Casimir bounds for Cr₇ as a vertex-sharing double cubane

All 7 sites are Cr³⁺ (s = 3/2). H = Σ J Sᵢ·Sⱼ over 12 bonds (model values, cm⁻¹):
J = 10 on 1–2, 1–3, 1–4, 2–3, 2–4, 3–4, 4–5, 4–6, 4–7, 5–6, 5–7, 6–7
Bound E₀, the lowest of its 16,384 energies, by splitting H into solvable pieces.

Bounds are rounded outwards (lower ones down, upper ones up). Gaps, the slack and its shares come from the printed numbers.

If H is a sum of pieces, E₀ is at least the sum of their lowest eigenvalues. S(A) sums the spins on the sites A, so S(A)² = Σ s(s+1) + 2Σ Sᵢ·Sⱼ. Two such spins of sizes a and b, coupled to c (written a ⊗ b → c), have S(A)·S(B) = [c(c+1) − a(a+1) − b(b+1)]/2. Images are under the 72 symmetries generated by (2 3), (6 7), (5 6), (1 2) and (1 5)(2 6)(3 7).

Minimizing each bond, E₀ ≥ −12×10×(3/2)×(3/2 + 1) = −450. That would need S₄·S(1,2,3,5,6,7) = −6×3.75 = −22.5, below its minimum −15.

A star is a site with some of its neighbours. A linear program shares the couplings among stars:
  5 S₄·S(1,2,3,5,6,7) ≥ −5×(3/2)×(9 + 1) = −75
  5 S₁·S(2,3,4) ≥ −5×(3/2)×(9/2 + 1) = −41.25; likewise S₂·S(1,3,4), S₃·S(1,2,4), S₅·S(4,6,7), S₆·S(4,5,7) and S₇·S(4,5,6)
Pairs in several pieces get their full J: 2×5 = 10 on 1–2, 1–4 (and pairs equivalent by symmetry). So E₀ ≥ −75 − 6×41.25 = −322.5. No weights do better: ⟨Sᵢ·Sⱼ⟩ = −2.875 on 1–2, 1–3, 2–3, 5–6, 5–7, 6–7; −2.5 on 1–4, 2–4, 3–4, 4–5, 4–6, 4–7 obeys all such inequalities at this energy. But it makes S(1,2,3,4)² = 15 + 2×(−3×2.875 − 3×2.5) = −17.25, below its minimum 0.

Adding triangles and tetrahedra:
  5 S(1,2,3,4)² ≥ 0; likewise S(4,5,6,7)²
Subtract the squares' s(s+1) terms, 40×3.75 = 150. So E₀ ≥ −150. Bicliques such as S(1,2)·S(3,4) gain nothing.

S(A)², S(B)² and S(A)·S(B) commute, so mixed pieces are solvable too, bonded or not:
  (179/20) S₄·S(1,2,3,5,6,7) + (9/4) S(1,2,3,5,6,7)² is least at 3/2 ⊗ 2 → 1/2: (179/20)×(−9/2) + (9/4)×6 = −1071/40
  −(9/2) S(1,2,3)·S(5,6,7) + (15/8) S(1,2,3)² + (15/8) S(5,6,7)² is least at 9/2 ⊗ 9/2 → 9: −(9/2)×(81/4) + (15/8)×(99/4) + (15/8)×(99/4) = 27/16
  (21/20) S₄·S(1,2,3) + (7/8) S(1,2,3)² is least at 3/2 ⊗ 3/2 → 0: (21/20)×(−15/4) + (7/8)×(15/4) = −21/32 [2 images]
Pairs in several pieces get their full J: 9/2 + 15/4 + 7/4 = 10 on 1–2; 179/20 + 21/20 = 10 on 1–4; 9/2 − 9/2 = 0 on 1–5 (and pairs equivalent by symmetry). Subtract the squares' s(s+1) terms, 30×(15/4) = 225/2. So E₀ ≥ −1071/40 + 27/16 − 2×21/32 − 225/2 = −1389/10.

Any state's mean energy bounds E₀ from above. A collinear state with 2, 4, 5 down frustrates 1–3, 2–4, 4–5, 6–7 and gives −8×22.5 + 4×22.5 = −90. In a coupled state Sᵢ acts as gᵢS(A) (projection theorem), with g = 1 at first. Joining A to B adds the energy K times the product S(A)·S(B), where K = Σ J gᵢgⱼ over the bonds between them:
  Align S(1,5) to 3: g = 1/2.
  S₆ with S₇, 3/2 ⊗ 3/2 → 0: product (0 − 3.75 − 3.75)/2 = −3.75, K = 10, energy −37.5.
  S₂ with S₃, 3/2 ⊗ 3/2 → 0: product (0 − 3.75 − 3.75)/2 = −3.75, K = 10, energy −37.5.
  S(1,5) with S₄, 3 ⊗ 3/2 → 3/2: product (3.75 − 12 − 3.75)/2 = −6, K = 2×10×(1/2) = 10, energy −60.
So E₀ ≤ −2×37.5 − 60 = −135, with S = 3/2 carried by S(1,4,5).

method | certified E₀ | relative gap to −135.00
12 bonds | ≥ −450.00 | 233%
+ 81 stars | ≥ −322.50 | 139%
+ 10 triangles and tetrahedra | ≥ −150.00 | 11%
+ 6 bicliques | ≥ −150.00 | 11%
4 pieces as above | ≥ −138.90 | 2.9%
SDP, ⟨O†O⟩ ≥ 0 for O linear in the spins (3 moments, <0.1 s) | ≥ −150.01 | 11%
SDP, O quadratic (19 moments, <0.1 s) | ≥ −138.09 | 2.3%
collinear | ≤ −90.00 | 33%
coupled | ≤ −135.00 | 0
diagonalization (blocks ≤ 426, 0.1 s) | −135.0001 to −134.9999 | <0.001%

Uncertified ⟨Sᵢ·Sⱼ⟩, averaged over images, in one of the degenerate ground states (coupled state in brackets): −1.50 (−1.25) on 1–2, −0.75 (−1.00) on 1–4. The last split's slack, −135 + 138.9 = 3.9, divides among its pieces by how far their means in that state (from unrounded correlations) exceed their minima:
piece | mean | minimum | share with images
−4.5 S(1,2,3)·S(5,6,7) + 1.875 S(1,2,3)² + 1.875 S(5,6,7)² | 5.06 | 1.6875 | 86%
1.05 S₄·S(1,2,3) + 0.875 S(1,2,3)² | −0.39 | −21/32 | 14%
8.95 S₄·S(1,2,3,5,6,7) + 2.25 S(1,2,3,5,6,7)² | −26.775 | −26.775 | 0%